Ground-state bootstrap of two coupled Kerr oscillators with two-photon driving

Bosonic modes a and b have, with no cut-off on the number of quanta,
  H = a†²a² − 3(a†² + a²) + 2b†²b² + 2b†b − 0.5(a†b†a + a†ab).
Bound its lowest eigenvalue E₀ on both sides.

Bounds, including derived ones, are rounded outwards (lower ones down, upper ones up). Widths and growth factors come from the printed numbers, and keep two significant digits.

Means are taken in a ground state, averaged over a → −a and complex conjugation, so they are real. The equations of motion are
  [a, H] = 2a†a² − 0.5b†a − 0.5ab − 6a†
  [b, H] = 4b†b² − 0.5a†a + 2b
Stationarity, ⟨[O, H]⟩ = 0, gives
  O = b: 4⟨b†b²⟩ − 0.5⟨a†a⟩ + 2⟨b⟩ = 0
  O = a²: 4⟨a†a³⟩ − ⟨a²b⟩ − ⟨b†a²⟩ + 2⟨a²⟩ − 12⟨a†a⟩ − 6 = 0
  O = b²: 8⟨b†b³⟩ − ⟨a†ab⟩ + 8⟨b²⟩ = 0
  O = a†ab: 4⟨a†b†ab²⟩ − 0.5⟨a†²a²⟩ + 6⟨a²b⟩ − 6⟨b†a²⟩ + 2⟨a†ab⟩ − 0.5⟨a†a⟩ = 0
No operator lowers the ground energy, so ⟨O†[H, O]⟩ ≥ 0:
  O = a: −2⟨a†²a²⟩ + ⟨a†ab⟩ + 6⟨a²⟩ ≥ 0
  O = a†: 2⟨a†²a²⟩ − ⟨a†ab⟩ − 6⟨a²⟩ + 4⟨a†a⟩ − ⟨b⟩ ≥ 0
  O = b: −4⟨b†²b²⟩ + 0.5⟨a†ab⟩ − 2⟨b†b⟩ ≥ 0
  O = b†: 4⟨b†²b²⟩ − 0.5⟨a†ab⟩ + 10⟨b†b⟩ + 2 ≥ 0
  O = a†a: 12⟨a²⟩ ≥ 0
  O = a†b: 2⟨a†²b†a²b⟩ − 4⟨a†b†²ab²⟩ + 0.5⟨a†²a²b⟩ − ⟨a†b†ab²⟩ − 6⟨b†a²b⟩ + 2⟨a†b†ab⟩ − 4⟨b†²b²⟩ + ⟨a†ab⟩ − ⟨b†b²⟩ − 2⟨b†b⟩ ≥ 0

For a short certificate, H equals −10.14 + v†Gv, where the positive pivots of G's Gaussian elimination show that it is a sum of squares:
  v = (b², a², a†a, a†², b, b†, 1), G = [2, 0, 0, 0, 0, 0, −0.382; 0, 0.86626, 0.04337, 0, −0.0304, −0.149, −2.896; 0, 0.04337, 0.1173, −0.04337, −0.4096, −0.0904, −0.09153; 0, 0, −0.04337, 0.01644, 0.149, 0.0304, −0.01726; 0, −0.0304, −0.4096, 0.149, 1.8988, 0.382, −0.402; 0, −0.149, −0.0904, 0.0304, 0.382, 0.1012, 0.402; −0.382, −2.896, −0.09153, −0.01726, −0.402, 0.402, 10.00592], pivots ≈ 2.0, 0.87, 0.12, 1.0×10⁻⁴, 0.23, 6.2×10⁻⁴, 0.0046
So E₀ ≥ −10.14.

By themselves, squares O†O with O above degree 2 add nothing, since their leading terms can't cancel. They count in the rows that impose both ⟨O†O⟩ ≥ 0 and ⟨O†[H, O]⟩ ≥ 0. The table has the least and greatest ⟨H⟩ that the constraints allow, for all O up to a degree, from exactly checked semidefinite duals. The width between them is relative to 0.119, the best upper bound's gain over the best coherent state, whose energy is about −9.941.

constraints | free moments | lower | upper | width | seconds
squares only | 21 | −10.0976 | none | — | 0.02
both, degree 2 | 30 | −10.0976 | −4.6921 | 45 | 0.06
both, degree 3 | 67 | −10.0717 | −10.0515 | 0.17 | 0.3
both, degree 4 | 124 | −10.0602875 | −10.0576 | 0.023 | 4
both, degree 5 | 205 | −10.060280153 | −10.0584 | 0.016 | 40

A trial state with 30 oscillator states a mode gives E₀ ≤ −10.060280152. With constraints left out at degree 4, each bound's distance from the opposite end of the best interval, [−10.060280153, −10.060280152], grows by the factor in brackets:

restriction | lower | upper
O above degree 2 only annihilates | −10.0714 (×1500) | −10.0403 (×7.5)
O above degree 2 has at most one creation operator | −10.0619 (×220) | −10.0568 (×1.3)
no O above degree 2 mixes modes | −10.0621 (×250) | −10.0533 (×2.6)
⟨O†[H, O]⟩ ≥ 0 only to degree 3, stationarity kept | −10.060337 (×7.7) | −10.0575 (×1.0)
⟨O†O⟩ only to degree 3 | −10.06104 (×100) | −10.0569 (×1.3)

With ⟨H⟩ at most the trial state's energy, the constraints bound other means, beside uncertified values.

mean of | certified at degree 4 | an optimum with squares only
a†a | [3.31309, 3.31311] | 3.40
b†b | [0.34308, 0.34309] | 0.36
a†²a² | [10.80560, 10.80567] | 10.80
a†² + a² | [6.56385, 6.56388] | 6.56
a†b†ab | [1.22469, 1.22471] | 1.27

The best coherent state, rounded to a = 1.8 and b = 0.5, gives E₀ ≤ −9.937. The ratio ⟨a†²a²⟩/⟨a†a⟩² is in [0.9844, 0.9845], so the number distribution is narrower than Poisson's. The covariance of a†a and b†b is positive, in [0.08799, 0.08806].